Anisotropic Rabi model with a Stark term: which of two sectors lies lower

A doublet (σz = ±1, σ₊ = σ₋† = |↑⟩⟨↓|) couples to an untruncated oscillator a. In units of a's quantum,
H = a†a + σz + 0.1σz a†a + 0.8(aσ₊ + a†σ₋) + (a†σ₊ + aσ₋).
E₁ is the lowest energy among the states that H connects to |0,↓⟩ (no quanta), and E₂ the same for |0,↑⟩. Enclose E₂ − E₁.

Bounds are rounded outwards (lower ones down, upper ones up), and pivots are rounded down. Gaps come from the printed numbers.

First sector. aσ₊ annihilates |0,↓⟩, and a†σ₊ and a†σ₋ alternately generate |0,↓⟩, |1,↑⟩, |2,↓⟩, |3,↑⟩, |4,↓⟩, …. In this chain d(n) = ⟨n|H|n⟩ and β(n) = ⟨n−1|H|n⟩², counting sites from 0.
|2j,↓⟩: d(2j) = 2j − 1 − 0.1(2j) = 1.8j − 1, β(2j) = 0.64(2j).
|2j+1,↑⟩: d(2j+1) = (2j+1) + 1 + 0.1(2j+1) = 2.2j + 2.1, β(2j+1) = 2j+1.
Thus d = −1, 2.1, 0.8, 4.3, 2.6, 6.5, 4.4, 8.7, … and β = 0, 1, 1.28, 3, 2.56, 5, 3.84, 7, ….

Second sector. aσ₋ annihilates |0,↑⟩, and a†σ₋ and a†σ₊ alternately generate |0,↑⟩, |1,↓⟩, |2,↑⟩, |3,↓⟩, |4,↑⟩, ….
|2j,↑⟩: d(2j) = 2j + 1 + 0.1(2j) = 2.2j + 1, β(2j) = 2j.
|2j+1,↓⟩: d(2j+1) = (2j+1) − 1 − 0.1(2j+1) = 1.8j − 0.1, β(2j+1) = 0.64(2j+1).
Thus d = 1, −0.1, 3.2, 1.7, 5.4, 3.5, 7.6, 5.3, … and β = 0, 0.64, 2, 1.92, 4, 3.2, 6, 4.48, ….

In the first sector, ψ = (50, −19, 13, −4) has Σψ² = 3046 and Σdψ² = −2500 + 758.1 + 135.2 + 68.8 = −1537.9, and the links subtract 2(950√1 + 247√1.28 + 52√3) ≥ 2639, so ⟨H⟩ ≤ (−1537.9 − 2639)/3046 ≤ −1.371. For any weight q > 0, a link can lower the energy by at most qψ(n)² + (β/q)ψ(n−1)², by a completed square. So H ≥ diag R, with R(n) = d(n) − q(n) − β(n+1)/q(n+1) and q(0) = 0. In the second sector, q(2j) = 2j and q(2j+1) = 0.64(2j+1) give
R(2j) = 2.2j + 1 − 2j − 1 = 0.2j,
R(2j+1) = 1.8j − 0.1 − 0.64(2j+1) − 1 = 0.52j − 1.74.
Beyond site 4, R(n) ≥ R(5) = −0.7 ≥ x = −1.029, so there the pivots of H − x, eliminated inwards by p(n) = d(n) − x − β(n+1)/p(n+1), are at least q(n). From q(5) = 3.2, rounding down:
p(4): 6.429 − 3.2/3.2 → 5.429
p(3): 2.729 − 4/5.429 → 1.992
p(2): 4.229 − 1.92/1.992 → 3.265
p(1): 0.929 − 2/3.265 → 0.316
p(0): 2.029 − 0.64/0.316 → 0.003
All are positive, so E₂ ≥ −1.029 > −1.371 ≥ E₁.

Conversely, for E₂, ψ = (8, −20, 9, −6, 2) has Σψ² = 585 and Σdψ² = 64 − 40 + 259.2 + 61.2 + 21.6 = 366, and the links subtract 2(160√0.64 + 180√2 + 54√1.92 + 12√4) ≥ 962.76, so ⟨H⟩ ≤ (366 − 962.76)/585 ≤ −1.02. For E₁, q(2j) = 0.64(2j) and q(2j+1) = 2j+1 give
R(2j) = 1.8j − 1 − 0.64(2j) − 1 = 0.52j − 2,
R(2j+1) = 2.2j + 2.1 − (2j+1) − 1 = 0.2j + 0.1.
Beyond site 3, R(n) ≥ R(4) = −0.96 ≥ x = −1.379, and from q(4) = 2.56:
p(3): 5.679 − 2.56/2.56 → 4.679
p(2): 2.179 − 3/4.679 → 1.537
p(1): 3.479 − 1.28/1.537 → 2.646
p(0): 0.379 − 1/2.646 → 0.001
Hence 0.342 ≤ E₂ − E₁ ≤ −1.02 + 1.379 = 0.359.

With more digits, and the two gaps' sum relative to the splitting of about 0.349:
last site kept | E₁ | E₂ | both gaps/splitting | decided | time
1 | [−1.48, −1.29] | [−1.38, −0.52] | 3.0 | no | 8 ms
2 | [−1.409, −1.350] | [−1.22, −0.91] | 1.1 | yes | 7 ms
4 | [−1.3769, −1.3752] | [−1.0283, −1.0214] | 0.025 | yes | 8 ms
5 | [−1.37634, −1.37617] | [−1.0275, −1.0259] | 0.0051 | yes | 7 ms
7 | [−1.3762912, −1.3762891] | [−1.027048, −1.027024] | 7.5e-5 | yes | 6 ms
So 0.349241 ≤ E₂ − E₁ ≤ 0.349268 from the last row, against 0.9 without the coupling. The last row's upper states have ⟨a†a⟩ ≈ 0.267 and ⟨σz⟩ ≈ −0.754, against ⟨a†a⟩ ≈ 1.18 and ⟨σz⟩ ≈ −0.510 (uncertified).

With the couplings scaled by λ:
λ | E₂ − E₁
0.25 | [0.848, 0.849]
0.5 | [0.715, 0.716]
0.75 | [0.538, 0.539]
1 | [0.349, 0.350]
1.25 | [0.179, 0.180]
1.5 | [0.0679, 0.0680]
2 | [0.00420, 0.00421]